Barta's bound for the Heisenberg model on a 12-site fragment of the square lattice

For 12 spins 1/2, H = Σ Sᵢ·Sⱼ over 13 bonds: 1–2, 2–3, 3–4, 3–7, 4–8, 5–6, 5–9, 6–7, 6–10, 7–8, 9–10, 10–11, 11–12. Bound the lowest energy E with total Sᶻ = 0, and the step from E to the lowest energy with Sᶻ = 1.

Bounds are rounded outwards (lower ones down, upper ones up) unless marked “about”. Errors and the step's range come from the printed bounds.

Rotating the sublattice {1,3,6,8,9,11} by π about z (Marshall) makes every exchange element −1/2, so E ≥ min Hψ/ψ for any ψ > 0 on the 924 configurations with 6 spins down. By Lieb–Mattis the ground state has spin (6 − 6)/2 = 0, so E is its energy. If a counts antiparallel bonds, ψ = 1 has Hψ/ψ = 3.25 − a. As a is at most 13 and averages 13×2×6×6/(12×11) = 78/11, −9.75 ≤ E ≤ −3.840.

Take ψ = tᵃ with t = 1.35. Exchanging an antiparallel bond's spins adds −½t^(the change in a) to the diagonal energy. The worst configuration at each a:
a | configurations | down spins of the worst | Hψ/ψ
13 | 2 | {1,3,6,8,9,11} | −3.25 − ½(2t⁻¹ + 2t⁻² + 6t⁻³ + 3t⁻⁴) ≥ −6.211
12 | 6 | {2,4,6,7,9,11} | −2.75 − ½(4t⁻¹ + 4t⁻² + 4t⁻³) ≥ −6.142
11 | 16 | {1,4,6,7,9,11} | −2.25 − ½(t + 1 + 4t⁻¹ + 3t⁻² + 2t⁻³) ≥ −6.136
10 | 50 | {2,3,5,8,10,11} | −1.75 − ½(2t + 2 + 4t⁻¹ + 2t⁻²) ≥ −6.131
9 | 110 | {1,6,7,8,9,11} | −1.25 − ½(t⁴ + t² + t + 2t⁻¹ + 2t⁻² + 2t⁻³) ≥ −6.193
8 | 176 | {2,3,4,5,10,11} | −0.75 − ½(t⁴ + t² + 2t + 1 + 2t⁻¹ + t⁻²) ≥ −6.188
7 | 228 | {2,3,4,5,9,11} | −0.25 − ½(t⁴ + t³ + t² + 2t + 2t⁻¹) ≥ −6.143
6 | 178 | {2,3,4,9,10,11} | 0.25 − ½(2t⁴ + 2t² + 2t) ≥ −6.245
5 | 102 | {1,2,5,6,7,8} | 0.75 − ½(t⁴ + 3t² + t) ≥ −4.320
4 | 42 | {1,2,3,5,6,7} | 1.25 − ½(t⁴ + 2t³ + t²) ≥ −3.783
3 | 12 | {1,2,5,6,9,10} | 1.75 − ½(t⁴ + 2t³) ≥ −2.372
1 | 2 | {1,2,3,4,7,8} | 2.75 − ½(t⁴) ≥ 1.089
So E ≥ −6.245. Raising t worsens the row a = 6, and lowering it a = 13. Numerically, those values of a hold 1.1% and 12% of the true state's weight.

For comparison, H is the sum of the stars of 1, 2 and 3 bonds around {1,3,6,8,9,11}, with the minima −(1 + 2)/4, −(2 + 2)/4 and −(3 + 2)/4, so E ≥ −0.75 − 3×1 − 2×1.25 = −6.25.

The eigenvector certifies −5.79726 ≤ E ≤ −5.79725. Barta's and Rayleigh's bounds, each optimized, with parameters counted after symmetry and errors relative to that upper end:
  tᵃ (1 parameter): −6.220 (7.3%) and −5.355 (7.6%)
  a factor per bond (7 parameters): −6.066 (4.6%) and −5.599 (3.4%)
  + pairs at distance 2 (14 parameters, 0.1 s): −5.971 (3.0%) and −5.739 (1.0%)
  + all pairs (30 parameters, 0.2 s): −5.873 (1.3%) and −5.79639 (0.015%)
Rayleigh's best t is about 1.595, and at its unrounded value Barta's bound is about −10.4.

With 5 spins down, such functions give [−5.36, −5.207]. So by them alone the singlet–triplet gap lies between −5.36 + 5.79639 = 0.43639 and −5.207 + 5.873 = 0.666. That sector's eigenvector certifies [−5.21794, −5.21793], and the two eigenvectors narrow the difference to [0.57931, 0.57933].